Barta's rule for hard-core bosons on a pentagon

The bonds ⟨ij⟩ are 1–2, 1–5, 2–3, 3–4, 4–5. N bosons, at most one to a site, have H = Σ [V nᵢnⱼ + t(bᵢ†bⱼ + bⱼ†bᵢ)]. Does Barta's rule, that E₀ ≥ min Hψ/ψ for positive ψ, apply to the lowest level E₀ of the sector named? Enclose that level.
  (a) N = 2; t = 3; V = −2; even under the site swap (1 2)(3 5)
  (b) N = 2; t = 1; V = 8; even under the site swap (1 2)(3 5)

Bounds are rounded outwards (lower ones down, upper ones up). Percentages come from the rounded numbers as printed.

(a) The amplitudes (with their weights) are ψ₁ on 11000 (1), ψ₂ on 10100 (2), ψ₃ on 10010 (2), ψ₄ on 10001 (2), ψ₅ on 00110 (2), ψ₆ on 00101 (1). The weight w counts the configurations that share an amplitude, up to a sign. H is symmetric for the squared norm Σ wψ², and ⟨H⟩ = Σ wψ(Hψ)/Σ wψ². Now
  (Hψ)₁ = −2ψ₁ + 6ψ₂
  (Hψ)₂ = 3ψ₁ + 3ψ₃ + 3ψ₄ + 3ψ₆
  (Hψ)₃ = 3ψ₂ + 3ψ₃ + 3ψ₄ + 3ψ₅
  (Hψ)₄ = 3ψ₂ + 3ψ₃ − 2ψ₄
  (Hψ)₅ = 3ψ₃ − 2ψ₅ + 3ψ₆
  (Hψ)₆ = 6ψ₂ + 6ψ₅
The rule needs every off-diagonal element of H to be negative or zero. Around ψ₃ → ψ₂ → ψ₄ → ψ₃ the elements are 3, 3, 3. An odd number are positive, and changing the signs of amplitudes keeps the elements' product. So they cannot all be made negative, and the rule does not apply.

For an upper bound, ψ = (7, −8, 3, 2, −6, 10) has Hψ = (−62, 66, −27, −19, 51, −84) and ⟨H⟩ = (−434 − 1056 − 162 − 76 − 612 − 840)/(49 + 128 + 18 + 8 + 72 + 100) = −8.48. Yet (1, 2, 2, 1, 1, 2) goes to (10, 18, 18, 10, 10, 18), from which the rule would give the false E₀ ≥ 9.

Making every off-diagonal element negative can only lower E₀, as replacing ψ by |ψ| shows, and then the rule holds. That matrix maps (8, 10, 6, 7, 7, 11) to (−76, −96, −54, −62, −65, −102), so E₀ ≥ −48/5 = −9.6. Completing squares keeps the signs:
  ⟨ψ|H + 9|ψ⟩ = (1/7)(7ψ₁ + 6ψ₂)² + (2ψ₂ + 2ψ₅ + 3ψ₆)² + (2/5)(−2ψ₂ + 3ψ₃ + 5ψ₅)² + (2/7)(3ψ₂ + 3ψ₃ + 7ψ₄)² + (4/1435)(41ψ₂ + 51ψ₃)² + (3036/287)ψ₃² ≥ 0,
so E₀ ≥ −9.

Hence −9 ≤ E₀ ≤ −8.48, a gap of 8.0% of the trial energy's depth below the best unsymmetrized configuration (at −2). Numerically (uncertified) E₀ ≈ −8.4866, so the lower bound has 99% of the slack.

(b) Now
  (Hψ)₁ = 8ψ₁ + 2ψ₂
  (Hψ)₂ = ψ₁ + ψ₃ + ψ₄ + ψ₆
  (Hψ)₃ = ψ₂ + ψ₃ + ψ₄ + ψ₅
  (Hψ)₄ = ψ₂ + ψ₃ + 8ψ₄
  (Hψ)₅ = ψ₃ + 8ψ₅ + ψ₆
  (Hψ)₆ = 2ψ₂ + 2ψ₅
Around ψ₃ → ψ₂ → ψ₄ → ψ₃ the elements are 1, 1, 1, so again the rule does not apply.

For an upper bound, ψ = (2, −10, 4, 1, −2, 12) has Hψ = (−4, 19, −7, 2, 0, −24) and ⟨H⟩ = (−8 − 380 − 56 + 4 − 288)/(4 + 200 + 32 + 2 + 8 + 144) = −28/15 ≤ −1.8666. Yet (3, 1, 1, 3, 3, 1) goes to (26, 8, 8, 26, 26, 8), from which the rule would give the false E₀ ≥ 8.

With its off-diagonal elements made negative, H maps (2, 10, 5, 2, 2, 12) to (−4, −21, −9, 1, −1, −24), so E₀ ≥ −21/10 = −2.1. Better,
  ⟨ψ|H + 2|ψ⟩ = (2/5)(5ψ₁ + ψ₂)² + 2(ψ₂ + ψ₅ + ψ₆)² + (2/9)(−ψ₂ + ψ₃ + 9ψ₅)² + (1/5)(ψ₂ + ψ₃ + 10ψ₄)² + (1/2385)(53ψ₂ + 91ψ₃)² + (558/265)ψ₃² ≥ 0,
so E₀ ≥ −2.

Hence −2 ≤ E₀ ≤ −1.8666, a gap of 7.1% of the trial energy's depth below the best unsymmetrized configuration (at 0). Numerically E₀ ≈ −1.8829, so the lower bound has 88% of the slack.